Rabi model with a Kerr term: bounds on ⟨a†²a²⟩

A doublet (σz = ±1, σ₊ = σ₋† = |↑⟩⟨↓|) couples to an untruncated oscillator a. In units of a's quantum,
H = a†a + 0.5σz + 0.25a†²a² + (a + a†)(σ₊ + σ₋).
Enclose ⟨a†²a²⟩ in the lowest of the states that H connects to |0,↑⟩ (no quanta).

Bounds are rounded outwards (lower ones down, upper ones up), and pivots are rounded down. Widths come from the printed numbers.

aσ₋ annihilates |0,↑⟩, and a†σ₋ and a†σ₊ alternately generate |0,↑⟩, |1,↓⟩, |2,↑⟩, |3,↓⟩, |4,↑⟩, …. In this chain d(n) = ⟨n|H|n⟩ and β(n) = ⟨n−1|H|n⟩², counting sites from 0.
|2j,↑⟩: d(2j) = 2j + 0.5 + 0.25(2j)(2j−1) = j² + 1.5j + 0.5, β(2j) = 2j.
|2j+1,↓⟩: d(2j+1) = (2j+1) − 0.5 + 0.25(2j+1)(2j) = j² + 2.5j + 0.5, β(2j+1) = 2j+1.
Thus d = 0.5, 0.5, 3, 4, 7.5, 9.5, 14, 17, … and β = 0, 1, 2, 3, 4, 5, 6, 7, ….

The lowest state is a trial state for H + εa†²a², whose lowest level therefore obeys E(ε) ≤ E(0) + ε⟨a†²a²⟩. So E(0) is needed from above, and E(±ε) from below. The state ψ = (147, −200, 89, −35, 9, −2) has Σψ² = 70840 and Σdψ² = 10804.5 + 20000 + 23763 + 4900 + 607.5 + 38 = 60113, and the links subtract 2(29400√1 + 17800√2 + 3115√3 + 315√4 + 18√5) ≥ 121277.1, so ⟨H⟩ ≤ (60113 − 121277.1)/70840 ≤ −0.8634. Its own value of a†²a², (15842 + 7350 + 972 + 80)/70840 ≈ 0.342, is no bound.

For ε = 0.05, d(2j) = 1.2j² + 1.4j + 0.5 and d(2j+1) = 1.2j² + 2.6j + 0.5. For any weight q > 0, a link can lower the energy by at most qψ(n)² + (β/q)ψ(n−1)², by a completed square. So H ≥ diag R, with R(n) = d(n) − q(n) − β(n+1)/q(n+1) and q(0) = 0. The weights q(2j) = 1.25(2j) and q(2j+1) = 1.25(2j+1) give
R(2j) = 1.2j² + 1.4j + 0.5 − 1.25(2j) − 0.8 = 1.2j² − 1.1j − 0.3,
R(2j+1) = 1.2j² + 2.6j + 0.5 − 1.25(2j+1) − 0.8 = 1.2j² + 0.1j − 1.55.
Beyond site 5, R(n) ≥ R(6) = 7.2 ≥ x = −0.8474, so there the pivots of H − x, eliminated inwards by p(n) = d(n) − x − β(n+1)/p(n+1), are at least q(n). From q(6) = 7.5, rounding down:
p(5): 11.3474 − 6/7.5 → 10.5474
p(4): 8.9474 − 5/10.5474 → 8.4733
p(3): 5.1474 − 4/8.4733 → 4.6753
p(2): 3.9474 − 3/4.6753 → 3.3057
p(1): 1.3474 − 2/3.3057 → 0.7423
p(0): 1.3474 − 1/0.7423 → 0.0002
All are positive, so E(0.05) ≥ −0.8474.

For ε = −0.05, d(2j) = 0.8j² + 1.6j + 0.5 and d(2j+1) = 0.8j² + 2.4j + 0.5. The same q gives R(2j) = 0.8j² − 0.9j − 0.3 and R(2j+1) = 0.8j² − 0.1j − 1.55. Beyond site 5, R(n) ≥ R(6) = 4.2 ≥ x = −0.8822, and from q(6) = 7.5:
p(5): 9.3822 − 6/7.5 → 8.5822
p(4): 7.7822 − 5/8.5822 → 7.1995
p(3): 4.5822 − 4/7.1995 → 4.0266
p(2): 3.7822 − 3/4.0266 → 3.0371
p(1): 1.3822 − 2/3.0371 → 0.7236
p(0): 1.3822 − 1/0.7236 → 0.0002
So E(−0.05) ≥ −0.8822.

Hence ⟨a†²a²⟩ ≥ (−0.8474 + 0.8634)/0.05 = 0.32 and ⟨a†²a²⟩ ≤ (−0.8634 + 0.8822)/0.05 = 0.376. With more digits in the energies, and ⟨a†²a²⟩ ≈ 0.346 as the scale:
last site kept | ε | lower | upper | width/⟨a†²a²⟩
2 | ±0.1 | −0.57 | 3.53 | 12
2 | ±0.01 | −7.7 | 8.2 | 46
2 | ±0.001 | −79 | 80 | 460
5 | ±0.1 | 0.30 | 0.41 | 0.32
5 | ±0.01 | 0.336 | 0.356 | 0.058
5 | ±0.001 | 0.299 | 0.393 | 0.27
8 | ±0.1 | 0.305 | 0.405 | 0.29
8 | ±0.01 | 0.3410 | 0.3506 | 0.028
8 | ±0.001 | 0.34521 | 0.34617 | 0.0028

The curvature −E″(0) ≈ 0.95 adds about 0.95|ε| to the width at small ε, while errors in the energies are divided by |ε|. From the row with last site 8 and ε = ±0.001, 0.34521 ≤ ⟨a†²a²⟩ ≤ 0.34617.